A particle in a polyomino of 14 squares

· · · A ·
B C D E F
G H I J K
L M N · ·

A to N are unit squares. Bound the lowest eigenvalue λ of the continuum −∇² in the lettered region, with ψ = 0 on its walls. Is the five-point finite-difference eigenvalue a bound here?

Bounds are rounded outwards (lower ones down, upper ones up). Gaps and percentages come from the printed bounds.

Enlarging the region lowers λ, so the enclosing 5×4 box gives λ ≥ π²(1/25 + 1/16) ≥ 1.011. Rounding it into a disc of the same area 14 also lowers it (Faber–Krahn), so λ ≥ 2.4048²π/14 ≥ 1.297. Along a wall-to-wall chord of length ℓ, the kinetic energy is at least π²/ℓ² per unit probability. Summed over the axis-parallel chords through a point, 1/ℓ² is 1/25 + 1/9 = 34/225 in B, C, D, E, G, H, I and J; 1/9 + 1/9 = 2/9 in L, M and N; 1/25 + 1/4 = 29/100 in F and K; 1/9 + 1 = 10/9 in A. So λ ≥ 34π²/225 ≥ 1.491.

The inscribed 3×3 rectangle BCDGHILMN gives λ ≤ 2π²/9 ≤ 2.194. A better trial state mixes the normalized ground states of two rectangles, each extended by zero: u₁ on BCDGHILMN (3×3, level 2.194) and u₂ on BCDEFGHIJK (5×2, level 2.863). Where they overlap, (∫uᵢuⱼ, ∫∇uᵢ·∇uⱼ) is (0.593, 0.886) for u₁u₂. These are rounded to the safe side, and ψ = 5u₁ + 2u₂ has ∫ψ² ≥ 40.86 and ∫|∇ψ|² ≤ 84.022, so λ ≤ 2.057.

Hersch's method gives each shared edge its own number p, and adds p∫ψ² over that edge to the energy on one side and −p∫ψ² on the other, which changes nothing in total. Each square then separates into intervals with these Robin coefficients at their ends (∞ at walls), and λ is at least the lowest square's level. The table gives each interval's two coefficients and its ground state, with rounded constants and coordinates measured within the square, and adds up the exact levels, each rounded down.

square | x ends: ground state | y ends: ground state | level ≥
A | (∞, ∞): sin(πx) | (−2.85, ∞): sinh(2.83(1−y)) | 9.869 − 8.011 = 1.858
B | (∞, −0.75): sin(0.845x) | (−0.6, ∞): sin(1.05(1−y)) | 0.713 + 1.108 = 1.821
C | (0.75, 0.01): cos(0.779x − 0.77) | (−0.56, ∞): sin(1.10(1−y)) | 0.607 + 1.209 = 1.816
D | (−0.01, 0.19): cos(0.410x + 0.024) | (−0.38, ∞): sin(1.28(1−y)) | 0.167 + 1.645 = 1.812
E | (−0.19, 1.37): sin(0.807(1−x) + 0.53) | (−0.14, 2.85): sin(1.08(1−y) + 0.36) | 0.651 + 1.165 = 1.816
F | (−1.37, ∞): sinh(1.09(1−x)) | (0.29, ∞): sin(1.74(1−y)) | −1.196 + 3.014 = 1.818
G | (∞, −0.75): sin(0.845x) | (0.61, 0.6): cos(1.05y − 0.53) | 0.713 + 1.097 = 1.810
H | (0.75, 0.11): cos(0.851x − 0.72) | (0.63, 0.56): cos(1.04y − 0.54) | 0.724 + 1.079 = 1.803
I | (−0.11, 0.97): cos(0.762x + 0.14) | (1.1, 0.38): cos(1.11y − 0.78) | 0.580 + 1.233 = 1.813
J | (−0.97, 1.01): sinh(0.963(1−x) + 1.9) | (∞, 0.14): sin(1.66y) | −0.929 + 2.739 = 1.810
K | (−1.01, ∞): sinh(0.173(1−x)) | (∞, −0.29): sin(1.36y) | −0.031 + 1.851 = 1.820
L | (∞, −0.74): sin(0.861x) | (∞, −0.61): sin(1.04y) | 0.740 + 1.082 = 1.822
M | (0.74, 0.17): cos(0.886x − 0.70) | (∞, −0.63): sin(1.02y) | 0.784 + 1.031 = 1.815
N | (−0.17, ∞): sin(1.45(1−x)) | (∞, −1.1): sinh(0.553y) | 2.115 − 0.307 = 1.808

Hence λ ≥ 1.803, set by H. Subdividing tightens this. Each row below uses the optimal p on its grid for the lower bound, and Rayleigh–Ritz with piecewise biquadratic functions for the upper one. Graded parts grow as 1:3:5:… from both ends.

parts per side | numbers p | functions | lower | upper | gap/upper | time
1 | 19 | 39 | 1.811 | 1.901 | 4.7% | 7 ms
2 equal | 94 | 189 | 1.845 | 1.891 | 2.4% | 20 ms
4 equal | 412 | 825 | 1.866 | 1.887 | 1.1% | 50 ms
8 equal | 1720 | 3441 | 1.8767 | 1.8855 | 0.47% | 0.2 s
8 graded | 1720 | 3441 | 1.8801 | 1.8848 | 0.25% | 0.2 s
16 graded | 7024 | 14049 | 1.8833 | 1.8847 | 0.074% | 1.0 s

The certificate's 1.803 closes 79% of the gap between the chords' 1.491 and the upper bound 1.8847.

On a box, the five-point Laplacian always underestimates λ. On this region it gives, in floating point:

spacing | inner points | eigenvalue | verdict
1/2 | 39 | 1.8949 | too high
1/3 | 100 | 1.8982 | too high
1/4 | 189 | 1.8967 | too high
1/6 | 451 | 1.8934 | too high
1/8 | 825 | 1.8912 | too high
1/12 | 1909 | 1.8889 | too high
1/16 | 3441 | 1.8877 | too high
1/24 | 7849 | 1.8865 | too high

So it is not a lower bound here.